A lower bound from overlapping impurity models for a C₂₁H₁₅ radical with four hexagons in the Hubbard model

The molecule is C₂₁H₁₅, with the SMILES [CH]1C=Cc2cccc3cc(C=Cc4ccccc4)cc1c23. Its 21 carbons, numbered in that order, have one π orbital each, and the 24 bonds are 1–2–…–18, 19–20–21, 1–20, 4–21, 8–21, 10–19 and 13–18. The Hamiltonian is H = −t Σ hᵢⱼ + U Σ nᵢ↑nᵢ↓, where hᵢⱼ = Σσ (c†ᵢσ cⱼσ + h.c.) hops along a bond. Here t = 1 and U = 2, so energies are in units of t.

We bound E₀, the lowest energy of this finite lattice model with 21 π electrons, by writing H as small impurity models plus free electrons.

Bounds are rounded outwards (lower ones down, upper ones up). Gaps and their percentages come from the printed numbers.

The Hückel levels are ±2.474, ±2.159, ±1.885, ±1.732, ±1.448, ±1.144, ±1 (three times), ±0.509 and 0, so 21 free electrons leave an open shell, with one in the orbital at 0. The best determinant found gives −18.376 and a matrix-product state of bond dimension 320 gives E₀ ≤ −19.661. The difference, 1.285, serves as the correlation energy.

Let P be the spin-summed density matrix of free electrons at a temperature τ. For τ = 0.5, the best of seven tried for single atoms, the chemical potential is 0.00 and the occupations, each rounded from its full value, are 1.99, 1.97, 1.95, 1.94, 1.90, 1.82, 1.76 (×3), 1.47, 1.00, 0.53, 0.24 (×3), 0.18, 0.10, 0.06, 0.05, 0.03 and 0.01. In P, atom i is tied to just one other orbital, its bath fᵢ ∝ Σ Pᵢⱼcⱼ over j ≠ i. Since 2n↑n↓ = (n − 1)² + (n − 1), we take from H, for each atom, the two-orbital piece (nᵢ − 1)² − vΣσ(c†ᵢσfᵢσ + h.c.), with fᵢ normalized. What remains has no interaction, and the lowest energies of all the parts add up to a lower bound, although the fᵢ overlap. A piece's lowest energy is 0.5 − √(0.25 + 4v²). Below, fᵢ is row i of 100P, rounded and without its smallest entries, for the first of the equivalent atoms; v is tuned; and the slack is the piece's mean in the symmetry-averaged trial state less its bound.

atoms | fᵢ ∝ | v | energy ≥ | slack
1, 7 | 58c₂ + 51c₂₀ − 14c₄ − 6c₁₀ + 4c₆ − 4c₈ | 0.4 | −0.4434 | 0.105
2, 6 | 58c₁ + 58c₃ − 14c₂₁ − 7c₅ − 7c₁₉ + 4c₇ + 4c₉ | 0.64 | −0.8742 | 0.039
3, 5 | 58c₂ + 51c₄ − 14c₂₀ − 7c₆ − 3c₈ + 3c₁₀ | 0.39 | −0.4265 | 0.103
4 | 51c₃ + 51c₅ + 48c₂₁ − 14c₁ − 14c₇ − 4c₉ − 4c₁₉ | 0.76 | −1.1002 | 0.051
8, 20 | 52c₉ + 51c₇ + 47c₂₁ − 14c₅ − 13c₁₉ − 6c₁₁ − 4c₁ − 3c₃ | 0.77 | −1.1192 | 0.052
9, 19 | 52c₈ + 51c₁₀ − 13c₂₀ − 9c₁₂ − 7c₆ + 4c₂ − 4c₄ | 0.38 | −0.4098 | 0.114
10 | 51c₉ + 51c₁₉ + 48c₁₁ − 12c₂₁ − 6c₁ − 6c₇ − 6c₁₃ + 3c₃ + 3c₅ | 0.68 | −0.9490 | 0.063
11 | 59c₁₂ + 48c₁₀ − 9c₁₄ − 9c₁₈ − 6c₈ − 6c₂₀ + 4c₁₆ | 0.41 | −0.4605 | 0.070
12 | 59c₁₁ + 48c₁₃ − 9c₉ − 9c₁₉ − 6c₁₅ − 6c₁₇ + 3c₂₁ | 0.41 | −0.4605 | 0.072
13 | 51c₁₄ + 51c₁₈ + 48c₁₂ − 16c₁₆ − 6c₁₀ | 0.61 | −0.8185 | 0.060
14, 18 | 59c₁₅ + 51c₁₃ − 17c₁₇ − 9c₁₁ | 0.44 | −0.5122 | 0.060
15, 17 | 59c₁₄ + 57c₁₆ − 17c₁₈ − 6c₁₂ | 0.64 | −0.8742 | 0.037
16 | 57c₁₅ + 57c₁₇ − 16c₁₃ + 4c₁₁ | 0.43 | −0.4948 | 0.061
21 | 48c₄ + 47c₈ + 47c₂₀ − 14c₂ − 14c₆ − 12c₁₀ + 3c₁₂ | 0.43 | −0.4948 | 0.075

The 21 pieces add up to at least −14.0973. H's one-body matrix less theirs has eigenvalues e = ±1.1601, ±0.9399, ±0.6378, ±0.4970, ±0.3219, ±0.1005, ±0.0106, ±0.0046, ±0.0042, ±0.0000003 and 0, and the remainder is Σ e(n − 1) over those orbitals. With 21 electrons Σ e(n − 1) is at least −7.354, so E₀ ≥ −7.354 − 14.0973 = −21.4513. The 21 pieces' slacks add up to 1.472, which is 82% of the 1.7903 between this and the upper bound.

With P unrounded, τ sets how far the baths reach. A piece can also be a bond with its baths (orthogonalized to it and each other), any one-body terms and tuned shares of U. Each bound is found and verified in about 0.3 s for atoms and 1.5 s for bonds, and gaps are shares of the correlation energy.

τ | neighbours' share of Σ Pᵢⱼ², i ≠ j | E₀ ≥ from 21 atoms | gap | E₀ ≥ from 24 bonds | gap
0.1 | 88% | −21.978 | 180% | −20.573 | 71%
0.2 | 89% | −21.789 | 166% | −20.555 | 70%
0.3 | 91% | −21.573 | 149% | −20.532 | 68%
0.5 | 95% | −21.426 | 137% | −20.455 | 62%
0.7 | 97% | −21.540 | 146% | −20.417 | 59%
1 | 99% | −21.814 | 168% | −20.474 | 63%
2 | 99.9% | −22.294 | 205% | −20.691 | 80%

Without baths, the bounds and gaps are −28.702 (704%) for atoms, −26.237 (512%) for bonds, −23.190 (275%) for triples and −21.245 (123%) for connected sets of four. At best, −20.417 ≤ E₀ ≤ −19.661. At other U, the best of those temperatures give:

U | best determinant | E₀ ≤ | τ | E₀ ≥ from atoms | gap | τ | E₀ ≥ from bonds | gap
0.5 | −26.099 | −26.179 | 0.2 | −26.532 | 441% | 0.1 | −26.339 | 200%
1 | −23.503 | −23.831 | 0.3 | −24.627 | 243% | 0.1 | −24.190 | 109%
4 | −11.092 | −13.478 | 1 | −16.665 | 134% | 1 | −14.658 | 49%
8 | −5.875 | −7.589 | 2 | −10.815 | 188% | 2 | −8.629 | 61%